Delsarte–Yudin and Cohn–Woo three-point bounds for 18 particles on the sphere S³ with the Riesz repulsion 1/√r

N = 18 classical particles lie on the unit sphere in ℝ⁴, and r is the chord between two. The energy E sums 1/√r over all 153 pairs, and E₀ is its minimum.

Bounds are rounded outwards (lower ones down, upper ones up). The percentages that pairs and triples leave or close come from the printed bounds.

With t = x·y = 1 − r²/2, a pair has f(t) = 1/(2 − 2t)^(1/4). The zonal polynomials of S³ are P₁ = t, P₂ = (4t² − 1)/3, P₃ = 2t³ − t, P₄ = (16t⁴ − 12t² + 1)/5, P₅ = (16t⁵ − 16t³ + 3t)/3, … By the addition theorem, each structure factor S_k = 1 + (1/9) Σ_pairs P_k(t) is a sum of squares. For h = Σ c_k P_k,
E = 162 c₀ − 9 h(1) + Σ_pairs (f − h) + 9 Σ_(k≥1) c_k S_k,
so E₀ ≥ 162 c₀ − 9 h(1) if h ≤ f and c₁, c₂, … ≥ 0.

Where should h touch f? The uniform moments are ⟨t^j⟩ = 0, 1/4, 0, 1/8, 0, … If S₁ to S_m vanished, a particle's 17 partners would have Σ t^j = 18⟨t^j⟩ − 1 = −1, 7/2, −1, 5/4, −1, … up to j = m. Rule m, the Gauss or Radau quadrature for these sums, puts w partners at each root t of a polynomial. As f's derivatives are nonnegative, its Hermite interpolant there is an h ≤ f. Each has c_k ≥ 0, and proves E₀ ≥ 9 Σ w f. The last column is the rule's own 1 + Σ w P_(m+1)(t), which no real configuration can make negative. All entries are calculated from the unrounded t and w.
m | polynomial | t (w) | f(t) | lower bound | S_(m+1)
1 | 17t + 1 | −1/17 (17) | 0.8290 | 126.83 | −4.6
2 | (t + 1)(32t − 5) | −1 (3.16), 5/32 (13.84) | 0.7071, 0.8774 | 129.39 | −4.2
3 | 26t² + 6t − 5 | −0.569 (7.44), 0.338 (9.56) | 0.7514, 0.9323 | 130.523 | −1.1
4 | (t + 1)(30t² + 2t − 5) | −1 (0.78), −0.443 (7.71), 0.376 (8.5) | 0.7071, 0.7672, 0.9462 | 130.6615 | 0.80
At m = 5, 4t³ + 6t² − 1 has a root outside (−1, 1). Rule 4 has S₆ = 4.2, S₇ = −0.39, S₈ = 0.29, S₉ = 0.47, S₁₀ = 1.9. Imposing S_k ≥ 0 up to k = 18 gives 130.6649.

For an explicit h of degree 4, round the nodes to −1, −0.4, −0.4, 0.4, 0.4 (doubled where h is tangent). Calculated unrounded and shown to 6 decimals, f's divided differences are
order 0: 0.707107, 0.773055, 0.773055, 0.955443, 0.955443
order 1: 0.109914, 0.138046, 0.227985, 0.398101
order 2: 0.046886, 0.112424, 0.212646
order 3: 0.046813, 0.125278
order 4: 0.056046
h = 0.707107 + 0.109914(t + 1) + 0.046886(t + 1)(t + 0.4) + 0.046813(t + 1)(t + 0.4)² + 0.056046(t + 1)(t + 0.4)²(t − 0.4)
= 0.839678 + 0.20794t + 0.1446t² + 0.125278t³ + 0.056046t⁴
= 0.882834 + 0.270579 P₁ + 0.139976 P₂ + 0.062639 P₃ + 0.017515 P₄.
Here f − h = (t + 1)(t + 0.4)²(t − 0.4)² f⁽⁵⁾(ξ)/120 ≥ 0, h(1) = 1.37354 and E₀ ≥ 130.657.

Could real particles follow rule 4? Call its shells A, B, C. The polynomials ℓ_a = Σ ℓ_ak P_k that are 1 on shell a and 0 on the others are 0.1087 + 0.087 P₁ + 0.9783 P₂, 0.2767 − 1.3668 P₁ − 1.6435 P₂, 0.6146 + 1.2798 P₁ + 0.6652 P₂. Sums of their products would be uniform averages, so a pair in shell c, at t, would carry 18 Σ ℓ_ak ℓ_bk P_k(t)/n_k − ℓ_a(1)δ_bc − ℓ_b(1)δ_ac triangles with the other sides a and b, where n_k = 1, 4, 9 counts harmonics. The table uses the unrounded t and ℓ, and takes each triangle on one of its sides.
ab on c | Gram determinant | count
AA on A | −4 | −0.255
AB on A | −2.082 | 0.594
AC on A | −0.389 | −0.556
BB on A | −0.785 | −1.626
BC on A | −0.004 | 8.746
CC on A | −0.566 | 0.314
BB on B | 0.238 | 2.734
BC on B | 0.614 | 4.145
CC on B | 0.395 | 3.471
CC on C | 0.682 | 4.325
The count is negative for AA on A, AC on A and BB on A. The count is positive, although a negative determinant forbids the triangle, for AB on A, BC on A and CC on A.

For three distinct particles x, y, z let u = x·y, v = x·z, p = y·z − uv and q = (1 − u²)(1 − v²). The zonal polynomials of the azimuths about x become Q₀ = 1, Q₁ = p, Q₂ = (3p² − q)/2, Q₃ = (5p³ − 3pq)/2, Q₄ = (35p⁴ − 30p²q + 3q²)/8, Q₅ = (63p⁵ − 70p³q + 15pq²)/8, … Averaged over triples, M_k[i, j] = 16⟨u^i v^j Q_k⟩ + ⟨u^(i+j) (1 − u²)^k⟩ is positive semidefinite, by the same addition theorem, and the Gram determinant requires q ≥ p². A semidefinite program adds this up to total degree D, and interval arithmetic verifies its bound.
D | moments | nearest shells t (w) with w > 0.06, uncertified | lower bound | seconds
8 | 40 | −1 (0.6), −0.76 (0.8), −0.41 (7.2), 0.23 (0.2), 0.38 (8.2) | 130.6739 | 0.1
10 | 66 | …, −0.82 (0.5), −0.49 (4.8), −0.28 (2.8), 0.36 (4.4), 0.41 (3.9) | 130.6867 | 0.3
12 | 101 | …, −0.46 (4.4), −0.33 (2.8), 0.1 (0.5), 0.39 (7.8), 0.54 (0.1) | 130.6920 | 0.6
14 | 146 | …, −0.63 (1.4), −0.4 (6), −0.13 (0.5), 0.26 (0.9), 0.4 (7.3) | 130.6945 | 6.0
16 | 203 | …, −0.46 (4.8), −0.3 (2.1), 0.05 (0.8), 0.34 (2), 0.41 (5.8) | 130.6995 | 23

The best of 1000 numerical descents has, numerically, 5 kinds of site (4 + 4 + 4 + 4 + 2), with t from −1 to 0.493. Its verified energy gives 130.6995 ≤ E₀ ≤ 130.7269. Random positions average 137.594, so the correlation energy (the amount that the upper bound saves) is 6.867. Pairs alone leave 0.90% of the correlation energy. Triples close 14.5% of that at D = 8, 35.2% at D = 10, 43.7% at D = 12, 47.7% at D = 14 and 55.8% at D = 16, leaving 0.40%.

At D = 10 the gain over pairs (uncertified) falls to 10% without M₁, 39% without M₂ and 19% without M₃. It stays above 95% without any one of q ≥ p², M₀, M₄ and M₅. At D = 16, S₁ to S₈ are 0, 0.00099, 0.00022, 0.082, 1.0, 3.3, 0.37, 0.38 in the relaxed optimum (where 0 means under 10⁻⁴) and 0, 0.0042, 0.00026, 0.11, 1.2, 3.0, 0.41, 0.48 in the trial. On the trial, the certificate's slack comes from penalized triangles (38%), M₂ (24%), M₄ (11%), M₃ (10%), M₁ (8%), M₇ (6%) and smaller terms (3%). No pair's slack can exceed the gap, so interval bounds on it show that a ground state has every r ≥ 0.42.